Eleven strictly correlated electrons in a three-dimensional harmonic dot

In continuous three-dimensional space, eleven electrons have the angle-averaged density ρ of oscillator orbitals of unit length. By radial nodes and angular momentum, the occupations are 2 in (0, 0), 6 in (0, 1) and 3 in (0, 2). Pairs at distance d repel with w = exp(−d/5)/d. V is the least mean repulsion of any plan, a joint distribution of the 11 positions with density ρ.

Bounds on V are rounded outwards (lower ones down, upper ones up), and percentages come from the printed numbers unless stated otherwise.

A first bound uses only ∫r²ρ = 2·1.5 + 6·2.5 + 3·3.5 = 28.5. As Σ_{i<j} d² = 11Σ|r_i|² − |Σr_i|², the mean d² of the 55 pairs is at most (1/5)·28.5 = 5.7, and since w is falling and convex in d², V is at least 55 times w at that d²: V ≥ 14.2.

Upper bounds. The mean number N(r) within r is 1, 2, … at r = 0.815, 1.02, 1.17, 1.31, 1.43, 1.56, 1.69, 1.83, 2.01, 2.25. Cut ρ into 2200 thin shells of equal weight, deal them into 200 equally likely configurations, optimize each one's angles and rotate it at random. Placing electrons at N(r) = t, 1 + t, 2 + t, … for 0 < t < 1 gives V ≤ 17.7029, the zigzag t, 2 − t, 2 + t, 4 − t, 4 + t, … gives 17.6640, and annealing the deal gives 17.6544 (12 s).

Lower bounds. Suppose w ≥ g = u(r) + u(r′) + Σ_{l≤L} K_l(r, r′) P_l(cos θ) at all radii and mutual angles θ, where each kernel K_l is positive semidefinite. Summed over all pairs and self-pairs, its term is a sum of squared multipole moments, which average at least those of ρ (zero for l > 0). So V ≥ 10∫ρu + ½∬ρρK₀ − ½Σ∫ρK_l(r, r). A semidefinite program finds g in 20 radial splines, and interval arithmetic checks it everywhere, lowering it slightly where needed. Gaps to the best plan are relative to its repulsion:
L | unknowns | V ≥ | gap | time | g at r = r′ = 1.5
0 | 210 | 10.9808 | 38% | 3 s | 0.183
1 | 420 | 16.2559 | 7.9% | 9 s | 0.307 + 0.190 cos θ
2 | 630 | 17.3013 | 2.0% | 9 s | 0.347 + 0.247 cos θ + 0.083 P₂
3 | 840 | 17.6206 | 0.19% | 13 s | 0.374 + 0.295 cos θ + 0.139 P₂ + 0.043 P₃
4 | 1050 | 17.6286 | 0.15% | 9 s | 0.380 + 0.307 cos θ + 0.154 P₂ + 0.055 P₃ + 0.009 P₄
6 | 1470 | no gain | 0.15% | 22 s | 0.380 + 0.307 cos θ + 0.155 P₂ + 0.055 P₃ + 0.009 P₄
Terms of g under 0.0005 in size are left out.

So 17.6286 ≤ V ≤ 17.6544. What follows is uncertified. In the best plan, multipole fluctuations account for 2% of the unrounded gap (l = 0), 4% (l = 1), 6% (l = 2), 7% (l = 3) and 8% (l = 4). The rest is any other l, w − g on the plan's pairs, and discretization.

The bound's derivative approximates the Kantorovich potential v = δV/δρ; a trap −v would balance the repulsion. The last three columns are averages over the best plan, for an electron at r and for the count within r:
r | N(r) | ρ | v − v(2.7) | outward force | distance to nearest neighbour | count's variance
0.49 | 0.20 | 0.42 | 3.09 | 0.88 | 1.4 | 0.16
0.69 | 0.59 | 0.46 | 2.89 | 1.2 | 1.4 | 0.24
0.96 | 1.66 | 0.45 | 2.52 | 1.5 | 1.4 | 0.22
1.1 | 2.49 | 0.43 | 2.30 | 1.6 | 1.4 | 0.52
1.3 | 3.93 | 0.37 | 1.96 | 1.7 | 1.4 | 0.46
1.4 | 4.73 | 0.33 | 1.79 | 1.7 | 1.4 | 0.38
1.6 | 6.33 | 0.24 | 1.45 | 1.7 | 1.6 | 0.59
1.7 | 7.09 | 0.20 | 1.29 | 1.6 | 1.6 | 1.40
1.9 | 8.42 | 0.13 | 0.980 | 1.5 | 1.7 | 0.98
2.1 | 9.44 | 0.077 | 0.695 | 1.4 | 1.7 | 0.26
2.4 | 10.38 | 0.029 | 0.319 | 1.2 | 1.8 | 0.23
2.7 | 10.80 | 0.0090 | 0 | 0.97 | 2.1 | 0.16

How closely the rounded series for g follow w at r = r′ = 1.5:
θ | w | L = 1 | L = 2 | L = 4 | L = 6
15° | 2.361 | 0.491 | 0.660 | 0.865 | 0.866
30° | 1.103 | 0.472 | 0.613 | 0.760 | 0.761
45° | 0.692 | 0.441 | 0.542 | 0.622 | 0.622
60° | 0.494 | 0.402 | 0.460 | 0.488 | 0.487
75° | 0.380 | 0.356 | 0.378 | 0.380 | 0.380
90° | 0.308 | 0.307 | 0.306 | 0.306 | 0.306
105° | 0.261 | 0.258 | 0.250 | 0.259 | 0.259
120° | 0.229 | 0.212 | 0.213 | 0.229 | 0.229
150° | 0.193 | 0.142 | 0.185 | 0.193 | 0.193
180° | 0.183 | 0.117 | 0.183 | 0.181 | 0.182

Each program's dual is a relaxed pair distribution. In any plan 11 + 2⟨Σ_{i<j} P_l(cos θ)⟩ is a mean square, but these distributions need to keep it nonnegative only for l ≤ L:
l | L = 1 | L = 2 | L = 4 | L = 6 | plan
1 | 0.2 | 0.1 | 0.03 | 0.03 | 0.1
2 | −40 | 0.9 | 1.3 | 1.3 | 1.3
3 | 26 | −32 | 0.6 | 0.6 | 0.6
4 | 44 | 55 | 1.1 | 1.0 | 1.6
5 | −5 | 2.2 | 30 | 30 | 32
6 | −10 | 28 | 16 | 16 | 13

Some of the plan's configurations, as radii and angles from the outermost, with their repulsion before rounding:
2.8 at 0°, 1.8 at 135°, 1.7 at 132°, 1.7 at 132°, 1.6 at 91°, 1.6 at 91°, 1.6 at 89°, 1.2 at 53°, 1.2 at 51°, 1.2 at 51°, 0.40 at 174°: repulsion 17.8
2.2 at 0°, 2.1 at 140°, 2.0 at 82°, 1.8 at 98°, 1.6 at 84°, 1.5 at 127°, 1.5 at 134°, 1.2 at 59°, 1.0 at 59°, 0.94 at 53°, 0.56 at 146°: repulsion 17.8
2.3 at 0°, 2.1 at 136°, 2.0 at 141°, 1.9 at 75°, 1.5 at 70°, 1.5 at 73°, 1.4 at 86°, 1.3 at 81°, 1.1 at 136°, 0.86 at 131°, 0.66 at 13°: repulsion 17.7
2.6 at 0°, 2.2 at 168°, 1.9 at 108°, 1.8 at 91°, 1.7 at 72°, 1.4 at 64°, 1.3 at 113°, 1.2 at 127°, 1.1 at 56°, 0.91 at 39°, 0.73 at 135°: repulsion 17.6
2.4 at 0°, 2.4 at 173°, 1.9 at 94°, 1.8 at 104°, 1.7 at 72°, 1.4 at 64°, 1.3 at 118°, 1.2 at 125°, 1.0 at 52°, 0.92 at 46°, 0.79 at 137°: repulsion 17.6